A two-dimensional donor with Rashba coupling, in a Zeeman field

In effective atomic units, H = ½p² + 2(σ_xp_y − σ_yp_x) − 0.1σ_z − 1/r, with Pauli matrices σ. Enclose E, the second level with J_z = L_z + σ_z/2 = 1/2, in the 2D continuum.

Bounds, including intermediate ones, are rounded outwards (lower ones down, upper ones up), and each ε up to which W ≥ 0 is proved is rounded down. Gaps and percentages come from the printed numbers.

Without the attraction, H₀ has the lowest band ½p² − √((2p_y)² + (2p_x)² + 0.1²). At its minimum the spin makes an angle with the field whose cosine is 0.025, and the energy is E₀ = −2²/2 − 0.1²/8 = −2.00125.

Giving 0.125p² to the attraction puts its second level in this sector, n = 3/2, at −(2/9)/0.25. Then the band of H₀ − 0.125p² starts at −2²/1.5 − 0.75·0.1²/8 ≥ −2.6677. Together, E ≥ −3.5566.

To prove E ≥ ε, show that H − ε has at most one negative eigenvalue. For a share t of the kinetic energy, write H − ε = [t(p² + λ²)/2 − 1/r] + W. The bracket is diagonal in the Sturmians, which are Coulomb functions with the common exponent λ and ⟨1/r⟩ = 1. Its entries are tλn − 1, with n = radial nodes + |m| + ½, so only the first few are negative. If W ≥ 0, then W ≥ WP(PWP)⁻¹PW for any projector P (Aronszajn), and with P on a few Sturmians that leaves a finite matrix.

Now P takes all Sturmians with n ≤ N. The upper bound is Rayleigh–Ritz's in the same shells, with its own λ, and both are checked in interval arithmetic.
N | functions | λ | t | lower | upper | gap/binding | seconds, given λ
3/2 | 3 | 2.4 | 0.21 | −3.14 | −0.3 | 6.8 | 0.009
5/2 | 5 | 2.4 | 0.16 | −2.85 | −1.64 | 2.9 | 0.009
9/2 | 9 | 2.4 | 0.112 | −2.60 | −2.22 | 0.91 | 0.01
13/2 | 13 | 2.4 | 0.093 | −2.481 | −2.363 | 0.28 | 0.009
19/2 | 19 | 2.4 | 0.083 | −2.427 | −2.4089 | 0.044 | 0.009
27/2 | 27 | 2.4 | 0.082 | −2.41709 | −2.41605 | 0.0025 | 0.009
39/2 | 39 | 2.4 | 0.082 | −2.4165561 | −2.4165448 | 2.7e-5 | 0.01
55/2 | 55 | 2.4 | 0.082 | −2.416550699 | −2.416550677 | 5.3e-8 | 0.01
The binding energy obeys 0.415300677 ≤ E₀ − E ≤ 0.415300699, and relative gaps use its lower end. The earlier lower bound falls short of the best upper one by 275% (shared kinetic energy).

At N = 39/2 and λ = 2.4, a small t leaves more Sturmians with tλn < 1, and a large t makes W ≥ 0 fail sooner:
t | 1/(tλ) | W ≥ 0 is proved up to ε = | lower
0.008 | 52.1 | −2.0405 | none found
0.02 | 20.8 | −2.0997 | none found
0.05 | 8.33 | −2.2505 | −2.416577
0.082 | 5.08 | −2.4160 | −2.4165561
0.16 | 2.60 | −2.8429 | −2.843

The best Ritz function's moments (uncertified) are ⟨1/r⟩ ≈ 0.746, ⟨r⟩ ≈ 1.84, ⟨σ_xp_y − σ_yp_x⟩ ≈ −2.04 and ⟨σ_z⟩ ≈ 0.0505. The weights of abs(m) = 0 and 1 are 0.5252 and 0.4748.

Other levels, bounded the same way:
sector | level | lower | upper | level − E ≥ | ≤
J_z = −1/2 | 1 | −5.00671 | −5.00670 | −2.59016 | −2.59014
J_z = 3/2 | 1 | −2.94719 | −2.94712 | −0.53064 | −0.53056
J_z = −3/2 | 1 | −2.93591 | −2.93583 | −0.51936 | −0.51927
J_z = 1/2 | 1 | −5.07323 | −5.07322 | −2.65668 | −2.65666

Varying a factor on the coupling:
factor | E₀ | binding at least | at most
0.3 | −349/1800 | 0.32432 | 0.32433
0.7 | −0.9826 | 0.38579 | 0.38580
1 | −2.00125 | 0.41530 | 0.41531
1.4 | −3.921 | 0.44000 | 0.44001